Proving the ground-state spin of a six-site cluster with 11 bonds as a hopping varies

The six sites have one orbital each, and the 11 bonds are 1–2–3–4–5, 1–3, 1–4, 1–5, 2–4, 2–5, 2–6 and 3–5. The Hamiltonian is H = −t Σ hᵢⱼ + U Σ nᵢ↑nᵢ↓, where hᵢⱼ = Σσ (c†ᵢσ cⱼσ + h.c.) hops along a bond. Here t = −1 and U = 4, so energies are in units of |t|.

Let H(λ) be this Hamiltonian with the hopping on 2–6 multiplied by λ. E(S) is the finite model's lowest energy with four electrons and total spin S. Which spin is lowest at each point of 1.2 ≤ λ ≤ 2.4?

Lower bounds are rounded down, intervals where the spin is proved are rounded inwards, and those that contain a crossing outwards. Percentages come from the printed intervals.

Values on a grid prove nothing in between, but each E is a minimum of functions linear in λ, and so is concave. It therefore lies above the chord through any two lower bounds, between their points, and below the straight line ⟨H(λ)⟩ of any one trial state, whose slope is that state's hopping energy on the scaled bonds per unit λ. The lower bounds below come from verified Cholesky factorizations (the numbers of multiplets are 105 for S = 0 and 15 for S = 2; 0.1 s in all), and the lines from the lowest state at each point, rounded upwards.

λ | E(0) ≥ | line above E(0) | E(2) ≥ | line above E(2) | other spins ≥
1.2 | −4.2780 | −2.6402 − 1.3646λ | −4.6989 | −3.6898 − 0.8408λ | −4.4595
1.9 | −5.3080 | −2.3383 − 1.5629λ | −5.3134 | −3.5949 − 0.9044λ | −5.3082
2 | −5.4654 | −2.2961 − 1.5845λ | −5.4041 | −3.5847 − 0.9096λ | −5.4589
2.4 | −6.1147 | −2.1336 − 1.6587λ | −5.7715 | −3.5485 − 0.9261λ | −6.0943

The lines above E(2) from λ = 1.2 and 1.9 meet at λ ≈ 1.4921, at a height of −4.9444. The nearest rival chord, under the other spins, is at −4.8137 there and clears both ends too, so S = 2 on that whole interval. Between λ = 1.9 and 2, the chord under E(0) minus the line −3.5949 − 0.9044λ above E(2) goes from 0.00526 to −0.0617, which gives S = 2 from 1.9 up to 1.9078. Between λ = 2 and 1.9, the chord under the other spins minus the line −2.2961 − 1.5845λ above E(0) goes from 0.0062 to −0.00155, which gives S = 0 from 2 down to 1.920. The points were chosen one at a time, each near the middle of a long stretch that was still open. Using every interval's chords and the lines from its two ends, they decide this much:

point added | proved | share of the range left open
1.2 and 2.4 | S = 2 on (1.2, 1.65); S = 0 on (2.34, 2.4) | 58%
2 | S = 2 on (1.2, 1.83); S = 0 on (1.99, 2.4) | 13%
1.9 | S = 2 on (1.2, 1.9078); S = 0 on (1.9086, 2.4) | 0.067%

The quintet and the singlet cross somewhere in 1.9078 ≤ λ ≤ 1.9086. At λ = 1.9 their lines' slopes are −0.9044 and −1.5629, so raising λ favours the singlet.